Weighted cluster bounds for the pair-hopping model on the chain of face-sharing octahedra at n = 1

Spin-½ electrons move on an infinite one-dimensional lattice with sites A, B and C in each cell. Each cell's bonds, with the far end's cell offset in brackets, are of two types:
  α (in triangles): A–B, A–C, B–C, with t = 1, W = 2
  β (between triangles): A–B(1), A–C(1), B–A(1), B–C(1), C–A(1), C–B(1), with t = 0.25, W = 0.12
Each site has six bonds.

  H = Σ_bonds [−t T_ij − W P_ij] + Σ_sites U d_i,

with T_ij = Σ_σ (c†_iσ c_jσ + h.c.), n_i = n_i↑ + n_i↓, d_i = n_i↑ n_i↓ and P_ij = c†_i↑ c†_i↓ c_j↓ c_j↑ + h.c. Here U = −2. There is n = 1 electron per site, and e is the ground-state energy per site. How well do clusters of 2 to 8 sites bound e from below?

Bounds are rounded outwards (lower ones down, upper ones up), and levels are rounded down unless marked “about”. Unless stated otherwise, gaps and percentages come from the printed numbers.

Single bonds. Sharing each site's terms equally among its bonds writes H as a sum of two-site operators h.
  α, 3 per cell: h = −T_12 − 2 P_12 − (1/3)(d_1 + d_2). Its covalent and even ionic singlets form [[0, −2], [−2, −7/3]]. With N = 0 to 4 electrons the lowest levels are 0, −1, −7/6 − (1/6)√193 ≥ −3.4821, −4/3 and −2/3.
  β, 6 per cell: h = −0.25 T_12 − 0.12 P_12 − (1/3)(d_1 + d_2). Its covalent and even ionic singlets form [[0, −0.5], [−0.5, −34/75]]. The levels are 0, −0.25, −0.7757, −7/12 and −2/3.
The minima add, so e ≥ [3 × (−3.4821) + 6 × (−0.7757)]/3 = −5.0335.

Upper bounds come from trial states. Uncorrelated sites, filled at random so as to minimize just the on-site terms, have energy −1. A BCS state (on-site pair amplitudes up to 0.42) gives e ≤ −2.5515. Matrix-product states of bond dimension 16, 40 and 100 give e ≤ −2.8022, −2.8073 and −2.8081. A gap is the distance from a lower bound to −2.8081, relative to the energy −1 + 2.8081 = 1.8081 gained over the uncorrelated sites.

Anderson's clusters. Averaging a ground state over the lattice's symmetries keeps its energy and gives equivalent terms equal means. All sites are equivalent. So if a cluster operator h has the same total coefficient, for each type of term, as one cell of H − μ Σ n_i, then 3e − 3μ = ⟨h⟩, which is at least the lowest level λ of h over all sectors of particle number and Sᶻ. Each bound has its own best μ, and a cluster's means refer to a mixture of the lowest states of h with the right density. The table gives the lower bound on e when each total is shared equally, and when the shares are optimized. Sites are named by position, so B1 is site B of cell 1.
row | sites | shape | bonds | largest sector | equal weights | optimized | gap | seconds
(a) | A0 B0 C1 | triangle | 1α 2β | 9 | −4.1265 | −4.0499 | 69% | <0.1
(b) | A0 B0 C0 A1 | two triangles | 3α 2β | 36 | −3.0958 | −3.0450 | 13% | 0.1
(c) | A0 B0 C0 A1 B1 | four triangles | 4α 4β | 100 | −3.0828 | −2.8982 | 5.0% | 0.3
(d) | A0 A1 B1 C1 A2 | three triangles | 3α 4β | 100 | −2.9966 | −2.9177 | 6.1% | 0.2
(e) | A0 B0 C0 A1 B1 C1 | eight triangles | 6α 6β | 400 | −2.8679 | −2.8679 | 3.3% | 0.2
(f) | A0 B0 C0 A1 B1 C1 A2 | nine triangles | 6α 8β | 1225 | −2.8768 | −2.8424 | 1.9% | 2
(g) | A0 B0 A1 B1 C1 A2 B2 | seven triangles | 5α 8β | 1225 | −3.2504 | −2.8534 | 2.5% | 2
(h) | A0 B0 C0 A1 B1 C1 A2 B2 | eleven triangles | 7α 10β | 4900 | −2.9886 | −2.8329 | 1.4% | 13
With equal weights (f), (g) and (h) each lose to some smaller cluster. Optimized, (f) with 7 sites beats every equal-weight row.

Number the sites as listed, from 1. Row (a) has bonds α 12, β 13 23. Its optimized weights, at μ = 0.58, round to
  h = −3 T_12 − 1.5(T_13 + T_23)/2 − 6 P_12 − 0.72(P_13 + P_23)/2 − 6.1(d_1 + d_2)/2 + 0.1 d_3 − 1.61(n_1 + n_2)/2 − 0.13 n_3.
With 0, 1, 2, … electrons the lowest levels are about 0.00, −4.09, −13.887, −13.890, −13.892, −9.61, −9.48. The proved minimum gives e ≥ [−13.8925 + 0.58 × 3]/3 ≥ −4.0509. A separate certificate, not shown, has less rounded coefficients, and its own minimum over all particle numbers gives −4.0499.

Row (b) has bonds α 12 13 23, β 24 34. Its optimized weights, at μ = −0.44, round to
  h = −1.88(T_12 + T_13)/2 − 1.12 T_23 − 1.5(T_24 + T_34)/2 − 3.34(P_12 + P_13)/2 − 2.66 P_23 − 0.72(P_24 + P_34)/2 + 1.05 d_1 − 8.18(d_2 + d_3)/2 + 1.13 d_4 − 0.72 n_1 + 2.82(n_2 + n_3)/2 − 0.78 n_4.
The levels are about 0.00, −2.00, −6.82, −7.49, −7.815, −7.791, −7.44, −4.31, −3.36. The proved minimum gives e ≥ [−7.8150 − 0.44 × 3]/3 = −3.0450.

Row (c) has bonds α 12 13 23 45, β 15 24 34 35. Its optimized weights, at μ = −0.71, round to
  h = −0.8 T_12 − 2.16(T_13 + T_23)/2 − 0.04 T_45 − 0.62(T_15 + T_24)/2 − 0.88(T_34 + T_35)/2 − 1.63 P_12 − 4.07(P_13 + P_23)/2 − 0.3 P_45 − 0.04(P_15 + P_24)/2 − 0.68(P_34 + P_35)/2 − 2.04(d_1 + d_2)/2 − 5.14 d_3 + 1.18(d_4 + d_5)/2 + 0.56(n_1 + n_2)/2 + 2.19 n_3 − 0.62(n_4 + n_5)/2.
The levels are about 0.00, −1.47, −5.94, −6.23, −6.565, −6.561, −6.565, −6.24, −5.93, −2.27, −1.74. The proved minimum gives e ≥ [−6.5654 − 0.71 × 3]/3 ≥ −2.8985. A separate certificate with less rounded coefficients gives −2.8982.

Row (f) has bonds α 12 13 23 45 46 56, β 15 16 24 26 34 35 57 67. In its certificate, at μ = −0.73, h is the sum over rows of the coefficient times the average of the operators.
operators | equal share | mean at equal shares (uncertified) | optimized coefficient, rounded
T_ij on α bonds, total −3:
  T_12, T_13 | 1/3 | 0.76 | −0.25
  T_23 | 1/6 | 0.76 | −0.12
  T_45, T_46 | 1/3 | 0.74 | −1.69
  T_56 | 1/6 | 0.71 | −0.94
T_ij on β bonds, total −1.5:
  T_15, T_16 | 1/4 | 0.12 | −0.43
  T_24, T_34 | 1/4 | 0.12 | −0.36
  T_26, T_35 | 1/4 | 0.12 | −0.43
  T_57, T_67 | 1/4 | 0.25 | −0.28
d_i, total −6:
  d_1 | 1/7 | 0.39 | 0.47
  d_2, d_3 | 2/7 | 0.39 | 1.21
  d_4 | 1/7 | 0.41 | −1.72
  d_5, d_6 | 2/7 | 0.39 | −6.07
  d_7 | 1/7 | 0.78 | 0.11
P_ij on α bonds, total −6:
  P_12, P_13 | 1/3 | 0.55 | −1.16
  P_23 | 1/6 | 0.55 | −0.56
  P_45, P_46 | 1/3 | 0.55 | −2.77
  P_56 | 1/6 | 0.53 | −1.51
P_ij on β bonds, total −0.72:
  P_15, P_16 | 1/4 | 0.28 | −0.19
  P_24, P_34 | 1/4 | 0.28 | −0.05
  P_26, P_35 | 1/4 | 0.28 | −0.25
  P_57, P_67 | 1/4 | 0.36 | −0.23
n_i, total 2.19:
  n_1 | 1/7 | 0.89 | −0.27
  n_2, n_3 | 2/7 | 0.89 | −0.68
  n_4 | 1/7 | 0.93 | 0.65
  n_5, n_6 | 2/7 | 0.90 | 2.55
  n_7 | 1/7 | 1.59 | −0.06
The levels are about 0.00, −1.06, −4.67, −5.20, −6.08, −6.14, −6.336, −6.337, −6.338, −6.12, −6.07, −5.21, −4.83, −2.04, −1.62. The proved minimum gives e ≥ [−6.3383 − 0.73 × 3]/3 ≥ −2.8428. A separate certificate with less rounded coefficients gives −2.8424. Equal weights let ⟨n_7⟩ exceed ⟨n_2⟩ by 0.70, and the optimum brings both to about 1.00.

Reweighting (f) gains 0.0344, or 50% of its gap at equal weights. By the unrounded bounds of separate runs, reweighting only d_i gives 47% of that gain, only n_i gives 37%, only T_ij gives 11% and only P_ij gives 5%. Reweighting all but d_i gives 53%, all but n_i gives 65%, all but T_ij gives 78% and all but P_ij gives 96%.

The gap 0.0343 of (f) splits among the terms of H by the difference of their uncertified means:
term | coefficient per site | mean in the bound | in the best trial state | part of the gap
T_ij on α bonds | −1 | 0.6600 | 0.6684 | −0.008
T_ij on β bonds | −0.5 | 0.1437 | 0.0769 | 0.033
d_i | −2 | 0.4500 | 0.4511 | −0.002
P_ij on α bonds | −2 | 0.5638 | 0.5662 | −0.005
P_ij on β bonds | −0.24 | 0.3462 | 0.2784 | 0.016

Result: −2.8329 ≤ e ≤ −2.8081, a gap of 1.4%. The lower bound comes from row (h), by a separate certificate that is not shown. The best mean-field energy found, −2.5515, is too high by 0.2566 to 0.2814.